Weighted clusters for the mixed-spin (1/2, 1) Heisenberg model on a bond-depleted honeycomb lattice, J = (−1, 1, 0.2, 0.2)

Spins 1/2 (A and C sites) and 1 (B sites) sit on an infinite honeycomb lattice with 1/12 of its bonds removed. Its 2D cell has eight sites (A1 to A4, B1, B2, C1, C2), and B2(0,−1) is B2 shifted by (0,−1) cells. Each cell's eleven bonds form four symmetry classes:
class 1, J₁ = −1: A1–C1, A2–C2, A3–C2, A4–C1 (making three-site paths)
class 2, J₂ = 1: A1–B1, A2–B2, A3–B2(0,−1), A4–B1(0,−1) (making three-site paths)
class 3, J₃ = 0.2: A1–A2, A3–A4 (making dimers)
class 4, J₄ = 0.2: B1–B2(1,0) (making dimers)
H = Σ J Sᵢ·Sⱼ counts each bond once, with ħ = 1. Bound the ground-state energy per site, e.

Bounds are rounded outwards (lower ones down, upper ones up). Gaps and percentages come from the printed numbers.

Let c₁, c₂, c₃, c₄ be the means of ⟨S·S⟩ over each class. Then e = −0.5 c₁ + 0.5 c₂ + 0.05 c₃ + 0.025 c₄. Adding angular momenta shows −c₁ ≥ −1/4 on a bond, c₂ ≥ −1 on a bond, c₂ + c₃ ≥ −5/4 on a two-arm star (A1, A2, B1) and 2c₂ + c₄ ≥ −3 on a three-arm star (B1, A1, A4(0,1), B2(1,0)). Multiplying by 0.5, 0.4, 0.05 and 0.025 and summing gives e ≥ −0.6625.

Any state bounds e from above. These repeat a unit along the given cell vectors, perhaps with commuting or disjoint gates on top, so that interval arithmetic can evaluate them on the infinite lattice.
optimized unit | repeated by | e ≤
eight unentangled spins | (1,0) (0,1) | −0.4125 + 10⁻⁶
eight spins with 11 commuting gates exp(−iθSᶻSᶻ), one a bond, in local axes | (1,0) (0,1) | −0.5273
one 10-site and one 6-site cluster | (1,1) (1,−1) | −0.5595
one 10-site and one 6-site cluster joined by four 4-site gates | (1,1) (1,−1) | −0.5659

For Anderson's cluster bound, spread one cell's total couplings, −4 for c₁, 4 for c₂, 0.4 for c₃ and 0.2 for c₄, over the matching terms in a cluster, to make an operator W. Averaged over its symmetry copies, ⟨W⟩ = 8e in the ground state, so e ≥ λ/8 for its lowest eigenvalue λ. The weights can be tuned, and other terms added with weights that cancel over equivalent places, since neither changes that average. These are five of 38 clusters tried with tuned weights, each the best trade-off of bound and simplicity in its size range, except IV, picked as a weaker contrast:
I, a class-2 bond with its four neighbours and one further site: A1, B1, B2(1,0), A2, A4(0,1), C1, C1(0,1)
II, B1 with its three neighbours and four further sites: B1, B2(1,0), A1, A4(0,1), C1, C1(0,1), A2, A3(0,1)
III, B1 with its three neighbours and seven further sites: B1, B2(1,0), A1, A4(0,1), A2, A3(0,1), B2, A2(1,0), A3(1,1), C1, C1(0,1)
IV, a class-4 bond with its four neighbours and six further sites: B1, B2(1,0), A3(1,1), A1, A2(1,0), A4(0,1), C1(0,1), C2(1,0), C1, C2(1,1), A1(1,0), A3(0,1)
V, B1 with its three neighbours and nine further sites: B1, B2(1,0), A1, A4(0,1), A2, A3(0,1), B2, A2(1,0), A3(1,1), C1, C1(0,1), C2(1,0), C2(1,1)

The table has certified lower bounds on e, with the number of free weights in brackets. The gap is from a row's best bound to the best trial state's energy, relative to that energy's magnitude, 0.5659.
cluster | sites | bonds by class | equal weights | tuned weights | added pair terms | added four-site terms | gap | seconds
I | 7 | 2+2+1+1 | −0.5829 | −0.5826 (2) | −0.5822 (6) | −0.5821 (26) | 2.9% | 0.1
II | 8 | 2+2+2+1 | −0.5819 | none free | −0.5819 (1) | none free | 2.8% | <0.1
III | 11 | 2+6+2+1 | −0.6007 | −0.5754 (2) | −0.5753 (6) | −0.5752 (22) | 1.6% | 1
IV | 12 | 4+4+2+1 | −0.5797 | −0.5794 (2) | −0.5789 (10) | not run | 2.3% | 0.8
V | 13 | 4+6+2+1 | −0.5877 | −0.5752 (3) | −0.5749 (13) | not run | 1.6% | 5
On V, tuned weights close 57% of the gap from −0.5877 and added pair terms 1.4%. The 11 sites of III beat the 12 of IV by 0.0037.

Number the sites of III from 1 to 11. Each row's terms share its weight evenly.
for | terms | equal weight | mean in a ground state of that W | tuned weight
c₁ | 3–10, 4–11 | −4 | 0.236 | −4
c₂ | 1–3, 1–4 | 4/3 | −0.832 | 3.5
c₂ | 2–8, 2–9 | 4/3 | −0.974 | 0.3
c₂ | 5–7, 6–7 | 4/3 | −0.992 | 0.2
c₃ | 3–5, 4–6 | 0.4 | −0.071 | 0.4
c₄ | 1–2 | 0.2 | −0.510 | 0.2
Equal weights let c₂ be −0.992 on 5–7 but −0.832 on the equivalent 1–3. Tuning gives these two terms the weights 0.10 and 1.8, and both means become −0.903 in a mixture of the tuned W's lowest states. For total Sᶻ = 0, 1, 2, 3, 4, W's lowest levels are −4.6032, −4.6032, −4.4836, −4.3280, −4.0939, and no other sector goes below the least of them. With these rounded weights, interval Cholesky factorization proves W ≥ −4.6033, so e ≥ −0.5755. The table's −0.5754 comes from a separate certificate, with the weights tuned to seven decimals.

The best lower bound is the table's entry for V with added pair terms, whose certificate isn't printed. So −0.5749 ≤ e ≤ −0.5659, which is 0.1534 to 0.1624 below the unentangled state's −0.4125. Quantum Monte Carlo on 960 sites at temperature 1/20 gives an uncertified −0.5662 ± 0.0001, 97% of the way from the lower bound to the upper.
uncertified mean | optimum of cluster V | best trial state | difference × coefficient in e
c₁ | 0.2020 | 0.1818 | 0.0101
c₂ | −0.9036 | −0.9149 | −0.0057
c₃ | −0.1528 | −0.0979 | 0.0027
c₄ | −0.5777 | −0.5096 | 0.0017
The last column adds up to 0.0088, which differs from cluster V's gap of 0.0090 owing to rounding.

Retuning cluster III, without added terms, at other values of J₄ gives these bounds, beside its uncertified means:
J₄ | e ≥ | c₁ | c₂ | c₃ | c₄
−0.4 | −0.5901 | 0.21 | −0.89 | −0.17 | 0.66
−0.2 | −0.5752 | 0.20 | −0.90 | −0.15 | 0.53
0 | −0.5643 | 0.19 | −0.92 | −0.13 | 0.01
0.4 | −0.5938 | 0.21 | −0.87 | −0.18 | −0.86
0.6 | −0.6180 | 0.22 | −0.84 | −0.21 | −1.06
1 | −0.6774 | 0.22 | −0.78 | −0.25 | −1.30
Used as a trial state at another J₄, the original ground state has energy e + (0.125 c₄)(J₄ − 0.2), which can't be below that row's bound. Since e ≤ −0.5659, J₄ = 0.6 gives c₄ ≥ (−0.6180 + 0.5659)/0.05 ≥ −1.042 and J₄ = 0 gives c₄ ≤ (−0.5643 + 0.5659)/(−0.025) ≤ −0.064.